Contact forces on a line: energy bounds for AABBC with masses 3 : 4 : 3

Particles on a continuous line, at zero total momentum, have H = Σpᵢ²/2mᵢ − Σgᵢⱼ δ(xᵢ − xⱼ), with ħ = 1, masses m_A = 3, m_B = 4 and m_C = 3, and couplings g_AA = 0, g_AB = 2, g_AC = 2, g_BB = 1 and g_BC = 4. Like particles are bosons. Bound the bottom E of the spectrum of AABBC, and test its stability.

Bounds given as decimals are rounded outwards (lower ones down, upper ones up), and decimal values of ε down. Percentages come from the printed numbers.

Pairs. If the kinetic energy is shared out as Σaᵢⱼpᵢⱼ², with pᵢⱼ conjugate to xᵢ − xⱼ, each attractive pair contributes at least −g²/4a. With μ the reduced mass, the naive a = 1/(8μ) drops the pairs' overall motion, and Hall and Post's a = (mᵢ + mⱼ)/(2μΣm) does not. Their optimized version also mixes spectators' momenta into each pᵢⱼ (particles are numbered alphabetically). Percentages are gaps to the best upper bound, relative to its size.
The attractive pairs AB, AC, BB and BC get a = (7/96, 1/12, 1/16, 7/96) and E ≥ 4 × (−96/7) + 2 × (−12) − 4 + 2 × (−384/7) = −1348/7 (139%), or a = (49/408, 2/17, 2/17, 49/408) and E ≥ 4 × (−408/49) + 2 × (−17/2) − 17/8 + 2 × (−1632/49) ≥ −119.05 (47%). With p₁₃ = (p₁ − p₃)/2 − (25/136)p₂ − (2/17)p₄ − (23/136)p₅, p₁₅ = (p₁ − p₅)/2 − (25/136)p₂ − (23/136)(p₃ + p₄), p₃₄ = (p₃ − p₄)/2 and p₃₅ = (p₃ − p₅)/2 − (7/90)p₄, the shares can be a = (0.11829, 0.11955, 0.052915, 0.19157), rounded down, and E ≥ −97.03 (20%).

Orderings. Cut space into the orderings of the particles, and split each contact's g into shares y and y′ for the two orderings that meet there. In one ordering, give the particles numbers u that step up by y from left to right. Completing the squares |∂ᵢΨ + 2mᵢuᵢΨ|², with Σmu shifted to 0, absorbs those shares and leaves the energy ε = −2[Σmu² − (Σmu)²/Σm], so E ≥ min ε. One choice is y = g/2. Another is Barta's, 2mᵢuᵢ = −∂ᵢ ln ψ for ψ = exp(−Σκᵢⱼ|xᵢ − xⱼ|) with κ = μg, and then ε is ψ's local energy. Mirror images are counted together.
Here κ = 0 (AA), 24/7 (AB), 3 (AC), 2 (BB) and 48/7 (BC).
ordering | ε for y = g/2 | 2mu from ψ | its ε
AABBC | −851/17 | −69/7, −69/7, −2, 2, 138/7 | −4810/49
AABCB | −2276/17 | −69/7, −69/7, −2, 6, 110/7 | −3418/49
AACBB | −1310/17 | −69/7, −69/7, −54/7, 82/7, 110/7 | −4426/49
ABABC | −1580/17 | −69/7, −62/7, −3, 2, 138/7 | −4546/49
ABACB | −1820/17 | −69/7, −62/7, −3, 6, 110/7 | −3154/49
ABBAC | −761/17 | −69/7, −62/7, −34/7, 27/7, 138/7 | −4714/49
ABBCA | −85 | −69/7, −62/7, −34/7, 96/7, 69/7 | −3748/49
ABCAB | −2036/17 | −69/7, −62/7, 0, 3, 110/7 | −2860/49
ABCBA | −172 | −69/7, −62/7, 0, 62/7, 69/7 | −52
ACABB | −950/17 | −69/7, −96/7, −27/7, 82/7, 110/7 | −4804/49
ACBAB | −1940/17 | −69/7, −96/7, 34/7, 3, 110/7 | −580/7
BAABC | −1028/17 | −110/7, −3, −3, 2, 138/7 | −694/7
BAACB | −1220/17 | −110/7, −3, −3, 6, 110/7 | −3466/49
BABAC | −1148/17 | −110/7, −3, −34/7, 27/7, 138/7 | −718/7
BACAB | −76 | −110/7, −3, 0, 3, 110/7 | −3172/49
BBAAC | −446/17 | −110/7, −82/7, 27/7, 27/7, 138/7 | −5770/49
Halving is limited by ABCBA, where u = (0, 1, 3, 5, 6) and E ≥ −2[239 − 51²/17] = −172 (113%). Barta's choice is limited by BBAAC, and gives E ≥ −5770/49 (46%).

Best shares. Maximizing min ε, with y + y′ ≥ g at each contact, is a convex problem, whose solution is rounded here. The last column compares its multipliers with the orderings' probabilities in the best one-term trial state, each rounded so that they add up to 1.
ordering | y | ε | probability
AABBC | 0, 1.267, 0.5, 2.714 | −81.33 | 0.076 / 0.067
AABCB | 0, 1.129, 1.493, 1.286 | −81.30 | 0.075 / 0.076
AACBB | 0, 0.46, 2.507, 0.5 | −81.36 | 0.069 / 0.064
ABABC | 0.643, 0.733, 0.732, 2.566 | −81.31 | 0.073 / 0.067
ABACB | 0.543, 0.871, 1.285, 1.434 | −81.35 | 0.070 / 0.076
ABBAC | 0.777, 0.5, 1.268, 2.086 | −81.34 | 0.069 / 0.065
ABBCA | 0.815, 0.5, 2.618, −0.086 | −81.34 | 0.100 / 0.106
ABCAB | 0.538, 1.553, 0.715, 1.326 | −81.37 | 0.074 / 0.084
ABCBA | 0.674, 1.382, 1.382, 0.674 | −81.29 | 0.052 / 0.061
ACABB | −0.135, 1.54, 1.675, 0.5 | −81.30 | 0.059 / 0.056
ACBAB | −0.106, 2.447, 0.325, 1.185 | −81.33 | 0.073 / 0.073
BAABC | 1.357, 0, 0.92, 2.447 | −81.32 | 0.050 / 0.046
BAACB | 1.457, 0, 1.293, 1.553 | −81.34 | 0.047 / 0.052
BABAC | 1.223, 0.254, 1.08, 2.106 | −81.33 | 0.049 / 0.044
BACAB | 1.462, 0.707, 0.707, 1.462 | −81.28 | 0.025 / 0.029
BBAAC | 0.5, 1.746, 0, 2.135 | −81.34 | 0.039 / 0.034
So E ≥ −81.37, and with six decimals in y, E ≥ −81.33 (0.76%, 0.1 s).

Upper bounds. The state exp(−Σ c × gap between neighbours) is continuous if each rate c depends only on the two groups that the gap separates, and an ordering then has weight Π1/c, as does its mirror image.
Barta's ψ has c = 69/7 (A|ABBC), 110/7 (B|AABC), 138/7 (C|AABB), 138/7 (AA|BBC), 131/7 (AB|ABC), 165/7 (AC|ABB), 192/7 (BB|AAC) and 152/7 (BC|AAB), and the weighted mean of its ε gives E ≤ −79.71. Rates (11, 16, 18, 20, 20, 23, 26, 22) give −80.46, and a sum of six such terms gives −80.72 (7.1 s).

Result. The same method bounds the fragments, whose energies are the break-up thresholds. For the whole cluster, −81.33 ≤ E ≤ −80.72. The thresholds obey E(ABBC) ≥ −57.27, E(AABC) ≥ −37.23, E(BBC) + E(AA) ≥ −34.68 and E(ABC) + E(AB) ≥ −28.53, and the rest are no lower than the last, so AABBC is stable by at least 23.